Two-electron density-matrix bounds for triplet BeSi at 2.6 Å, (6e, 8o)

The bond is stretched from 2.13 to 2.6 Å. H is the Coulomb Hamiltonian of 6 electrons in the 8 natural orbitals of a ³A₂ CASSCF/cc-pVDZ solution, with 6 inner orbitals (4 a₁, 1 b₁, 1 b₂) kept full. This finite model is defined by its integrals in double precision, and its lower bounds say nothing about the continuum.

Orbitals (C2v labels; main atomic weights):
1 (a₁): σ; Si 3s 87%, Be 2s 10%
2 (a₁): σ; Be 2s 67%, Si 3p 22%
3 (b₁), 4 (b₂): Si 3pπ
5 (a₁): σ; Si 3p 49%, Be 2p 35%
6 (b₁), 7 (b₂): Be 2pπ
8 (a₁): σ*; Be 2p 49%, Si 3p 24%, non-valence 19%

The determinant Φ with occupations |22110000⟩ and unpaired spins up lies at −303.4242 hartree. E is H's lowest triplet eigenvalue, in millihartree (mEh) from there, and −E will be called the correlation energy. How closely does each positivity condition bound E, and what does it forbid?

Energy bounds are rounded outwards (lower ones down, upper ones up). The gaps and percentages that follow come from the printed numbers, and are rounded down where marked ≥.

⟨H⟩ is linear in the one- and two-electron density matrices (the moments), so its minimum under conditions that every state obeys is a lower bound, here certified in interval arithmetic. The minimizing moments are called the optimum. With annihilators a, occupations n = a†a and their total N, ⟨B†B⟩ ≥ 0 for any linear combination B of monomials aa (D), a†a† (Q) or a†a (G). For aaa (T1) or a†aa (T2), the three-electron terms cancel in ⟨B†B + BB†⟩ ≥ 0. With S_z = S = 1, the sum rules are ⟨X(N↑ − 4)⟩ = ⟨X(N↓ − 2)⟩ = ⟨XS₊⟩ = 0 for X = 1 or a†a. They fix 6 ↑↑, 8 ↑↓ and 1 ↓↓ electron pairs, and 6, 24 and 15 hole pairs. The 876 distinct moments fill blocks of these sizes.
operators | A₁ | A₂ | B₁ | B₂
D, Q, ΔS_z = 0 | 24 | 8 | 16 | 16
D, Q, ΔS_z = ±1 | 8 | 4 | 8 | 8
G, ΔS_z = 0 | 48 | 16 | 32 | 32
G, ΔS_z = ±1 | 24 | 8 | 16 | 16
T1, ΔS_z = ±1/2 | 64 | 48 | 56 | 56
T1, ΔS_z = ±3/2 | 12 | 16 | 14 | 14
T2, ΔS_z = ±1/2 | 224 | 144 | 184 | 184
T2, ΔS_z = ±3/2 | 64 | 48 | 56 | 56

H couples Φ by V = 80 mEh to a function with occupations |20112000⟩ that lies Δ = 248 above it, so those two alone reach about Δ/2 − √(V² + Δ²/4) = −24. Full CI (384 ³A₂ functions) gives a state Ψ with the leading weights |22110000⟩ 0.841, |20112000⟩ 0.059, |21111000⟩ 0.021, |11111001⟩ 0.0091, |20110200⟩ 0.0090, |20110020⟩ 0.0090 and occupations 1.961, 1.772, 0.990, 0.990, 0.177, 0.040, 0.040, 0.029. Another triplet lies only about 29 mEh higher, so an optimum may resemble a mixture of states more than Ψ. Ψ proves E ≤ −72.454 and is numerically exact, so a lower bound's gap to that is its own slack. Among cheaper upper bounds, CISD (85 functions) gives −67.8, CISDT (227 functions) gives −70.95 and CISDTQ (349 functions) gives −72.425, with excitations counted by orbital occupations.

In the ladder, Pauli caps each spin orbital at one electron. An eigenvalue is the least value of a condition's mean square over B with coefficients of norm 1, and the last column has those below −10⁻⁵ of the next two conditions, at each optimum.
conditions | E ≥ | gap | gap over −E | seconds | eigenvalues
D | −1371 | 1298.546 | 1792% | 1.1 | Q −1.9, G −6.3
D+Pauli | −932 | 859.546 | 1186% | 0.7 | Q −0.92, G −3.1
DQ | −452 | 379.546 | 524% | 0.7 | G −1.3, T1 −0.43
DG | −91.65 | 19.196 | 26% | 1.1 | Q −0.036, T1 −0.044
DQG | −87.92 | 15.466 | 21% | 1.0 | T1 −0.017, T2 −0.034
DQG+T1 | −82.82 | 10.366 | 14% | 2.3 | T2 −0.015
DQG+T2 | −73.427 | 0.973 | 1.3% | 13 | T1 −0.00052
DQG+T1+T2 | −73.418 | 0.964 | 1.3% | 12 | –

D alone lets orbital 2 [σ] hold 2.78 electrons, and Pauli closes 34% of the D gap.

The D+Pauli optimum violates Q, for example on orbitals 1, 2 [σ]. Take B₁ = a†₁↑a†₁↓ and B₂ = a†₂↑a†₂↓.
rounded mean of | Ψ | D+Pauli
B₁†B₁ = (1−n₁↑)(1−n₁↓) = 1 − n₁↑ − n₁↓ + n₁↑n₁↓ | 0.006 | 0.084
B₂†B₂ = (1−n₂↑)(1−n₂↓) = 1 − n₂↑ − n₂↓ + n₂↑n₂↓ | 0.083 | −0.006
B₁†B₂ = a₁↓a₁↑a†₂↑a†₂↓ = a†₂↑a†₂↓a₁↓a₁↑ | 0.012 | −0.869
The last column's −0.006 for B₂ is already impossible, and the cross term makes it worse. For B = B₁ + B₂, ⟨B†B⟩ = 0.084 − 0.006 − 2×0.869 = −1.660, against 0.113 in Ψ. In all, Q closes 56% of the D+Pauli gap. Imposing this 2×2 block alone gives E ≥ −877, or 11% of the gain from Q. All of Q on these 2 orbitals gives E ≥ −832, or 21% of that gain.

The DQ optimum violates G, for example on orbitals 3 [Si 3pπ] and 6 [Be 2pπ]. For B = a†₃↑a₆↑, B†B = (1−n₃↑)n₆↑ = n₆↑ − n₃↑n₆↑ has the mean 0.014 in Ψ, but −0.315 in that optimum. In all, G closes 96% of the DQ gap. Imposing this inequality alone gives E ≥ −450, or 0.5% of the gain from G. All of G on these 2 orbitals gives E ≥ −444, or 2.2% of that gain.

The DG optimum violates Q, for example on orbitals 3, 4 [Si 3pπ]. For B = a†₃↑a†₄↑, B†B = (1−n₃↑)(1−n₄↑) = 1 − n₃↑ − n₄↑ + n₃↑n₄↑ has the mean 0.003 in Ψ, but −0.016 in that optimum. In all, Q closes 19% of the DG gap. Imposing this inequality alone gives E ≥ −91.46, or 5.1% of the gain from Q. All of Q on these 2 orbitals gives E ≥ −91.46, or 5.1% of that gain.

The DQG optimum violates T1, for example on orbitals 1, 2 [σ] and 8 [σ*]. For B = a₈↑a₂↑a₁↑ (braces are anticommutators), {B†, B} = n₁↑n₂↑n₈↑ + (1−n₁↑)(1−n₂↑)(1−n₈↑) = 1 − n₁↑ − n₂↑ − n₈↑ + n₁↑n₂↑ + n₁↑n₈↑ + n₂↑n₈↑ has the mean 0.004 in Ψ, but −0.007 in that optimum. In all, T1 closes 33% of the DQG gap. Imposing this inequality alone gives E ≥ −87.84, or 1.6% of the gain from T1. All of T1 on these 3 orbitals gives E ≥ −87.84, or 1.6% of that gain.

The DQG optimum violates T2, for example on orbitals 1, 2 [σ]. For B = a†₁↓a₂↑a₁↑, {B†, B} = n₁↑(1−n₁↓)n₂↑ + (1−n₁↑)n₁↓(1−n₂↑) = n₁↓ − n₁↑n₁↓ + n₁↑n₂↑ − n₁↓n₂↑ has the mean 0.009 in Ψ, but −0.005 in that optimum. In all, T2 closes 94% of the DQG gap. Imposing this inequality alone gives E ≥ −87.88, or 0.3% of the gain from T2. All of T2 on these 2 orbitals gives E ≥ −87.87, or 0.3% of that gain.

The DQG+T1 optimum violates T2, for example on orbitals 1, 2, 5 [σ]. Take B₁ = a†₂↑a₅↓a₁↓ and B₂ = a†₂↑a₂↓a₁↓.
rounded mean of | Ψ | DQG+T1
{B₁†, B₁} = n₁↓(1−n₂↑)n₅↓ + (1−n₁↓)n₂↑(1−n₅↓) = n₂↑ − n₁↓n₂↑ + n₁↓n₅↓ − n₂↑n₅↓ | 0.0680 | 0.0585
{B₂†, B₂} = n₁↓(1−n₂↑)n₂↓ + (1−n₁↓)n₂↑(1−n₂↓) | 0.0156 | 0.0048
{B₁†, B₂} = [n₁↓(1−n₂↑) − (1−n₁↓)n₂↑]a†₅↓a₂↓ = (n₁↓ − n₂↑)a†₅↓a₂↓ | −0.0188 | −0.0237
In the last column the cross term's size exceeds the Cauchy–Schwarz limit √(0.0585×0.0048) = 0.0168. For B = B₁ + 2B₂, ⟨B†B + BB†⟩ = 0.0585 + 4×0.0048 − 4×0.0237 = −0.0171, against 0.0552 in Ψ. In all, T2 closes 91% of the DQG+T1 gap. Imposing this 2×2 block alone gives E ≥ −82.79, or 0.3% of the gain from T2. All of T2 on these 3 orbitals gives E ≥ −82.75, or 0.7% of that gain.

The optima's moments, here and above, are uncertified. In this selection, n with no arrow counts both spins, and S is an orbital's spin.
rounded mean of | Ψ | DQG+T1+T2 | DQG+T1 | DQG | DQ
n₁ | 1.961 | 1.957 | 1.942 | 1.930 | 1.331
n₂ | 1.772 | 1.766 | 1.734 | 1.732 | 1.109
n₃, n₄ | 0.990 | 0.986 | 0.960 | 0.947 | 0.762
n₅ | 0.177 | 0.187 | 0.264 | 0.295 | 0.720
n₆, n₇ | 0.040 | 0.043 | 0.049 | 0.052 | 0.476
n₈ | 0.029 | 0.031 | 0.041 | 0.045 | 0.363
a†₅↑a†₅↓a₂↓a₂↑ | −0.226 | −0.225 | −0.217 | −0.223 | 0.049
a†₆↑a†₆↓a₂↓a₂↑ | −0.089 | −0.089 | −0.099 | −0.100 | −0.094
a†₈↑a†₈↓a₁↓a₁↑ | −0.042 | −0.043 | −0.059 | −0.069 | 0.066
S₃·S₄ | 0.241 | 0.239 | 0.218 | 0.213 | 0.045
S₁·S₂ | −0.009 | −0.010 | −0.009 | −0.008 | 0.149

So −73.418 ≤ E ≤ −72.454. CISD provably holds at least 67.8/87.92 ≥ 77.1% of the correlation energy by DQG, and 67.8/73.418 ≥ 92.3% by DQG+T1+T2.